Confining the equilibrium size of ¹A₁′ in two electrons on charges 1, 1, 1/2, 1/2 and 1/2 (trigonal bipyramid)

Two electrons move in the continuum around fixed point charges: X(1) and X(2) are the poles of a trigonal bipyramid with every edge R, and X(3), X(4) and X(5) go round its equator. In atomic units Ĥ = h₁ + h₂ + 1/r₁₂ + C/R, with h = −∇²/2 − 1/r_X(1) − 1/r_X(2) − (1/2)/r_X(3) − (1/2)/r_X(4) − (1/2)/r_X(5). Here C/R is the centres' exact repulsion, so C is 3·(1/4)/1 + 6·(1/2)/1 + 1/1.633 ≈ 4.362. The point group is D3h, with X(1) at (0, 0, 0.82)R and X(3) at (0.58, 0, 0)R and the others placed by symmetry. E(R) is the lowest level in ¹A₁′ (totally symmetric). Where is its minimum, with the shape held fixed?

Bounds are rounded outwards (lower ones down, upper ones up), C is rounded down in the bound for small R, and each chord's constant term comes from its rounded slope. Gaps and the percentage come from the printed numbers, and the gaps are rounded up.

At each size, h is replaced by certified lower bounds on its levels, and 1/r₁₂ by the smaller (Q r₁₂ Q)⁻¹ on a set Q of orbital pairs. That is Bazley's lower bound on E, and it also gives a ρ below the next level. A normalized ψ of K correlated Gaussians gives the upper bound λ, with residual r = (Ĥ − λ)ψ. For a shift c that makes Ĥ + c positive, (Ĥ − E)(Ĥ − ρ)/(Ĥ + c) ≥ 0. This weighted form of Temple's inequality puts E within the gap μ(ρ + c)/(ρ − λ) of λ, for a certified μ ≥ ⟨r|(Ĥ + c)⁻¹|r⟩, rounded up far enough to cover the rounding of λ. An uncertified scan with a small basis locates the well and guides the choice of sizes. At R = 2.43, where ρ = −0.417 and c = 2.905:

K | λ | weighted gap
8 | −0.8531 | 0.00809·2.488/0.4361 ≤ 0.0462
16 | −0.85640 | 0.00153·2.488/0.43940 ≤ 0.00867
32 | −0.85696 | 0.000230·2.488/0.43996 ≤ 0.00131
64 | −0.857042 | 2.51×10⁻⁵·2.488/0.440042 ≤ 0.000142
128 | −0.8570509 | 2.84×10⁻⁶·2.488/0.4400509 ≤ 0.0000161

The well's lowest upper bound is U = −0.8570509, at R = 2.43. Other sizes, each with its own c, can do with fewer Gaussians where they lie well above that:

R | Bazley | ρ | K | λ | weighted gap | best lower bound L | seconds
1.1 | −0.5056 | 0.762 | 8 | −0.4714 | 0.00744·4.597/1.2334 ≤ 0.0278 | −0.4992 | 6.6
1.9 | −0.8527 | −0.135 | 32 | −0.83662 | 0.000259·2.87/0.70162 ≤ 0.00106 | −0.83768 | 14
2.25 | −0.8679 | −0.344 | 64 | −0.855492 | 2.99×10⁻⁵·2.618/0.511492 ≤ 0.000154 | −0.855646 | 29
2.365 | −0.8678 | −0.393 | 128 | −0.8568754 | 2.80×10⁻⁶·2.463/0.4638754 ≤ 0.0000149 | −0.8568903 | 110
2.403 | −0.8674 | −0.407 | 128 | −0.8570224 | 2.55×10⁻⁶·2.478/0.4500224 ≤ 0.0000141 | −0.8570365 | 130
2.43 | −0.8671 | −0.417 | 128 | −0.8570509 | 2.84×10⁻⁶·2.488/0.4400509 ≤ 0.0000161 | −0.8570670 | 140
2.455 | −0.8667 | −0.426 | 128 | −0.8570268 | 2.72×10⁻⁶·2.498/0.4310268 ≤ 0.0000158 | −0.8570426 | 110
2.485 | −0.8665 | −0.436 | 128 | −0.8569396 | 2.56×10⁻⁶·2.509/0.4209396 ≤ 0.0000153 | −0.8569549 | 110
2.57 | −0.8657 | −0.467 | 128 | −0.8564027 | 2.65×10⁻⁶·2.536/0.3894027 ≤ 0.0000173 | −0.8564200 | 110
2.78 | −0.8615 | −0.520 | 64 | −0.853914 | 2.51×10⁻⁵·2.391/0.333914 ≤ 0.000180 | −0.854094 | 28
3.2 | −0.8526 | −0.589 | 64 | −0.848387 | 2.53×10⁻⁵·2.408/0.259387 ≤ 0.000235 | −0.848622 | 30
3.3 | −0.8510 | −0.601 | 64 | −0.847499 | 2.28×10⁻⁵·2.418/0.246499 ≤ 0.000224 | −0.847723 | 30
3.6 | −0.8487 | −0.624 | 128 | −0.8464123 | 1.91×10⁻⁶·2.465/0.2224123 ≤ 0.0000212 | −0.8464335 | 98
3.8 | −0.8490 | −0.634 | 64 | −0.847003 | 1.80×10⁻⁵·2.499/0.213003 ≤ 0.000212 | −0.847215 | 32
4.4 | −0.8549 | −0.645 | 64 | −0.853609 | 9.94×10⁻⁶·2.604/0.208609 ≤ 0.000125 | −0.853734 | 28
4.65 | −0.8594 | −0.647 | 128 | −0.8576337 | 1.20×10⁻⁶·2.635/0.2106337 ≤ 0.0000151 | −0.8576488 | 100

Scaling lengths by R turns R²Ĥ into a kinetic energy plus R times a fixed potential, so R²E is concave and lies above its chords. Between sizes a and b, R²(E − U) is therefore at least its own chord less |U|(R − a)(b − R). Give each size with L > U the reach w = R√((L − U)/|U|), rounded down. By Cauchy–Schwarz, E stays above U between two sizes whose reaches add up to more than the step between them:

R | L − U | w | w + next w, against the step
1.1 | 0.3578509 | 0.71 | 0.995 > 0.8
1.9 | 0.0193709 | 0.285 | 0.376 > 0.35
2.25 | 0.0014049 | 0.091 | 0.1233 > 0.115
2.365 | 0.0001606 | 0.0323 | 0.04214 > 0.038
2.403 | 0.0000144 | 0.00984 | —
2.43 | −0.0000161 | no reach | —
2.455 | 0.0000083 | 0.00763 | 0.03393 > 0.03
2.485 | 0.0000960 | 0.0263 | 0.096 > 0.085
2.57 | 0.0006309 | 0.0697 | 0.2327 > 0.21
2.78 | 0.0029569 | 0.163 | 0.48 > 0.42
3.2 | 0.0084289 | 0.317 | 0.661 > 0.1
3.3 | 0.0093279 | 0.344 | 0.744 > 0.3
3.6 | 0.0106174 | 0.4 | 0.807 > 0.2
3.8 | 0.0098359 | 0.407 | 0.68 > 0.6
4.4 | 0.0033169 | 0.273 | —
4.65 | −0.0005979 | no reach | —

For small R, uniting the centres and dropping the electrons' repulsion (1s², charge 7/2) gives E ≥ −12.25 + 4.3623/R, which is at least 2.29 up to R = 0.3. Its reach there is 0.574, and 1.284 > 0.8 joins it to R = 1.1. Over R ≤ 4.4, then, E is lowest between R = 2.403 and 2.455 (±1.1%), which proves a local minimum. The chords there, rounded down to R²E ≥ 5.0205136 − 4.1487278R and 5.0986677 − 4.1808900R, keep E above −0.857081 and −0.857079, so that minimum is in [−0.857081, −0.8570509]. E is at least −0.8464335 at R = 3.6 and down to −0.8576337 or less at 4.65, so a barrier separates the well from the latter size. Scaling a trial function of kinetic energy T from its own size a gives E(R) ≤ T(a/R)² + (λ − T)(a/R). That is weakest between R = 3.8 and 4.4, where T = 0.8677 and 0.9202, and keeps E below −0.843 all the way. So the barrier is between 0.0106174 and 0.014081 high. The minimum is at least 0.142919 above separated centres with one 1s electron on a charge 1 and one 1s electron on another charge 1 (−1/2 − 1/2 = −1). Bazley's bounds alone first exceed U at R = 1.9 and 3.2, going outwards.